A correlation in the Ising ferromagnet on a three-dimensional net with coordination 4 and 6

The infinite net has sites A, B and C in each cell (x,y,z). The bonds are A–B, A–B(0,0,−1), A–C(−1,−1,0), A–C(−1,0,−1), B–C, B–C(0,−1,0), C–C(0,0,1) and their translates, where a bare letter means cell 0. Each site has a spin + or −, and δᵢⱼ is 1 for equal spins and 0 otherwise. The Boltzmann weight has a factor (3/2)^δᵢⱼ for each bond. Up to a shift of the energy's zero, that is H = −ΣJσᵢσⱼ with βJ = 0.203. Bound ⟨δᵢⱼ⟩ on sites A and B, averaged over the lattice's symmetries, in any periodic Gibbs state.

Bounds are rounded outwards (lower ones down, upper ones up), and the gaps between them come from the printed numbers.

Averaging over lattice symmetries and reversing all spins keeps a state Gibbs. In a Gibbs state any finite set of free sites has Boltzmann probabilities given its boundary (the Dobrushin–Lanford–Ruelle equations), but the boundary's distribution is unknown. So any quantity's average lies between its least and greatest conditional mean, and terms that average to zero by symmetry may be added to it first. The tables give these conditional means, with one boundary state for each distinct row of means, and in each ⟨X⟩ is the wanted average.

Let site 0 = A be free, with the boundary 1 = B, 2 = B(0,0,−1), 3 = C(−1,−1,0), 4 = C(−1,0,−1). Take X = (δ₀₁ + δ₀₂)/2.
boundary | odds +:− | X
++++ | 81:16 | 81/97
+++− | 9:4 | 9/13
++−− | 1:1 | 1/2
X is least at ++−−, so ⟨X⟩ ≥ 1/2. X is greatest at ++++, so ⟨X⟩ ≤ 81/97.

Let sites 0 = B(0,0,−1) and 1 = A be free, with the boundary 2 = A(0,0,−1), 3 = C(0,0,−1), 4 = C(0,−1,−1), 5 = B, 6 = C(−1,−1,0), 7 = C(−1,0,−1). Take X = δ₀₁ and Y = (δ₀₂ + δ₁₅)/2. By symmetry ⟨X⟩ = ⟨Y⟩.
boundary | odds ++:+−:−+:−− | X | Y | X − (3/10)(X − Y) | X + (4/11)(X − Y)
++++++ | 729:144:144:64 | 0.7336 | 0.8076 | 0.756 | 0.7067
+++++− | 81:36:16:16 | 97/149 | 107/149 | 0.671 | 0.627
++++−− | 81:81:16:36 | 117/214 | 259/428 | 0.564 | 0.525
+++−++ | 81:36:16:16 | 97/149 | 169/298 | 0.626 | 0.682
+++−+− | 81:81:16:36 | 117/214 | 279/428 | 0.578 | 0.508
+++−−− | 324:729:64:324 | 0.44969 | 0.73074 | 0.534 | 0.347
++−++− | 9:4:4:4 | 13/21 | 13/21 | 0.619 | 0.619
++−+−− | 9:9:4:9 | 18/31 | 1/2 | 0.556 | 0.610
++−−++ | 9:4:4:4 | 13/21 | 1/2 | 0.583 | 0.662
++−−+− | 9:9:4:9 | 18/31 | 18/31 | 0.581 | 0.581
+−−+−− | 4:4:4:9 | 13/21 | 8/21 | 0.548 | 0.706
+−−−++ | 9:4:9:9 | 18/31 | 13/31 | 33/62 | 0.639
X − (3/10)(X − Y) is least at +−−−++, so ⟨X⟩ ≥ 33/62. X + (4/11)(X − Y) is greatest at ++++++, so ⟨X⟩ ≤ 0.7067.

Using every such identity gives a linear program for the boundary states' probabilities. Each row below adds one set of free sites, which replaces any that it contains. Gaps are relative to |⟨δᵢⱼ⟩ − 1/2|, the distance from random states, which is 0.105 at the Monte Carlo estimate ⟨δᵢⱼ⟩ ≈ 0.605.
region added | unknowns | ⟨δᵢⱼ⟩ ≥ | ⟨δᵢⱼ⟩ ≤ | gap | time
each single site | 20 | 0.500 | 0.836 | 320% | 0.01 s
B(0,0,−1), A | 34 | 0.532 | 0.707 | 167% | 0.01 s
C(−1,−1,0), A | 148 | 0.548 | 0.685 | 130% | 0.04 s
C, C(0,0,1) | 300 | 0.548 | 0.685 | 130% | 0.09 s
A, B, A(0,0,1) | 352 | 0.564 | 0.665 | 96% | 0.1 s
B(0,0,−1), C(−1,−1,0), A | 736 | 0.568 | 0.658 | 86% | 0.3 s
B(0,0,−1), A, B, A(0,0,1) | 936 | 0.570 | 0.657 | 83% | 0.7 s
A, B, A(0,0,1), B(0,0,1), A(0,0,2) | 1,720 | 0.571 | 0.656 | 81% | 4 s

In row 5, the range is [0.522, 0.718] from one region and its own symmetries alone, the same with identities between single sites and [0.563, 0.666] with those between pairs. With the weight (3/2)^(δᵢⱼ) changed to w^(δᵢⱼ), row 5 gives [0.529, 0.538] at w = 8/7, [0.544, 0.571] at w = 5/4, [0.570, 0.854] at w = 2 and [0.560, 0.973] at w = 3.